Necessary and sufficient conditions for the well 1/(1 + r²)^(5/2) to bind in two dimensions

In the continuum in two dimensions, H = −∇² − g v(r) (ħ = 1, mass ½), with v(r) = 1/(1 + r²)^(5/2). For angular momenta m = 1, 2, 3, 4, 5, 7 and 12, bound the coupling at which the first bound state appears.

Bounds and their coefficients are rounded outwards (lower bounds down, sufficient couplings up). The table of lower bounds and the errors come from the printed numbers.

With t = ln r and λ = m, a sector binds exactly when some w(t), which stands for the radial function, has ∫(w′² + λ²w²) dt < g∫q w² dt, where q = r²v. Hölder's inequality and the sharp Sobolev inequality on the line then require g^p I(p) ≥ C(2λ)^(2p−1), with I(p) = ∫q^p dt and C = p^p Γ(p)²/((p − 1)^(p−1) Γ(2p)) (Glaser–Martin–Grosse–Thirring). p = 1 is Bargmann's condition.

I(1) = ∫ r/(1 + r²)^(5/2) dr = 1/3 ≈ 0.333333, so g ≥ 6λ
I(5/4) = ∫ r^(3/2)/(1 + r²)^(25/8) dr ≈ 0.191930, so g ≥ 9.6571λ^(6/5)
I(3/2) = ∫ r²/(1 + r²)^(15/4) dr ≈ 0.113509, so g ≥ 10.893λ^(4/3)
I(2) = ∫ r³/(1 + r²)⁵ dr = 1/24 ≈ 0.0416667, so g ≥ 11.313λ^(3/2)
I(3) = ∫ r⁵/(1 + r²)^(15/2) dr = 8/1287 ≈ 0.00621601, so g ≥ 10.502λ^(5/3)
I(4) = ∫ r⁷/(1 + r²)¹⁰ dr = 1/1008 ≈ 0.000992063, so g ≥ 9.6684λ^(7/4)
I(6) = ∫ r¹¹/(1 + r²)¹⁵ dr = 1/36036 ≈ 0.0000277500, so g ≥ 8.5747λ^(11/6)
p → ∞ is Hardy's bound. q peaks at r ≈ 0.816, where dq/dr = −r(3r² − 2)/(1 + r²)^(7/2) vanishes, and q ≤ 0.18591 gives g ≥ 5.3789λ².

The resulting lower bounds on g are:
m | p = 1 | 5/4 | 3/2 | 2 | 3 | 4 | 6 | ∞
1 | 6.00 | 9.65 | 10.89 | 11.313 | 10.50 | 9.66 | 8.57 | 5.37
2 | 12.0 | 22.1 | 27.4 | 31.9 | 33.341 | 32.52 | 30.5 | 21.5
3 | 18.0 | 36.0 | 47.1 | 58.7 | 65.53 | 66.117 | 64.2 | 48.4
4 | 24.0 | 50.9 | 69.1 | 90.5 | 105.8 | 109.38 | 108.89 | 86.0
5 | 30.0 | 66.6 | 93.1 | 126 | 153 | 161.6 | 163.93 | 134
7 | 42.0 | 99.7 | 145 | 209 | 269 | 291 | 303.7 | 263
12 | 72.0 | 190 | 299 | 470 | 660 | 748 | 816 | 774

Any trial w gives a sufficient coupling, the left side's integral over the right's. Calogero's has a kink at r = R, and the Sobolev optimizers are smooth.
m = 1: min(r/R, R/r) with R = 0.8 gives 2/0.13868, or 14.5. sech(ln(r/0.78)) gives (8/3)/0.234951, or 11.350.
m = 2: min(r/R, R/r)² with R = 0.81 gives 4/0.083226, or 48.1. sech²(ln(r/0.79)) gives (32/5)/0.191451, or 33.429.
m = 3: min(r/R, R/r)³ with R = 0.81 gives 6/0.058566, or 102.5. sech³(ln(r/0.8)) gives (384/35)/0.165591, or 66.257.
m = 4: min(r/R, R/r)⁴ with R = 0.81 gives 8/0.044929, or 179. sech³(4 ln(r/0.8)/3) gives (512/35)/0.132958, or 110.03.
m = 5: min(r/R, R/r)⁵ with R = 0.81 gives 10/0.036357, or 276. sech⁵(ln(r/0.8)) gives (5120/231)/0.135007, or 164.18.
m = 7: min(r/R, R/r)⁷ with R = 0.81 gives 14/0.026245, or 534. sech⁸(7 ln(r/0.81)/8) gives (458752/12155)/0.123413, or 305.82.
m = 12: min(r/R, R/r)¹² with R = 0.81 gives 24/0.015427, or 1556. sech⁸(3 ln(r/0.81)/2) gives (786432/12155)/0.0762657, or 848.4.

A validated node count gives the true thresholds, and relative errors are measured from the middle of its interval. The table has them for the better upper bound and for the best finite p above. Its last columns share out the latter's loss, unless that is negligible, between the two inequalities, in the true state (uncertified).
m | between | upper bound's error | p | its error | Hölder's share | Sobolev's
1 | 11.3375 and 11.3376 | 0.11% | 2 | 0.22% | 68% | 32%
2 | 33.3946 and 33.3947 | 0.10% | 3 | 0.16% | 63% | 37%
3 | 66.1970 and 66.1971 | 0.091% | 4 | 0.12% | 60% | 40%
4 | 109.752 and 109.753 | 0.25% | 4 | 0.34% | 56% | 44%
5 | 164.062 and 164.063 | 0.072% | 6 | 0.081% | 56% | 44%
7 | 304.954 and 304.955 | 0.28% | 6 | 0.41% | 54% | 46%
12 | 845.44 and 845.45 | 0.35% | 6 | 3.5% | 53% | 47%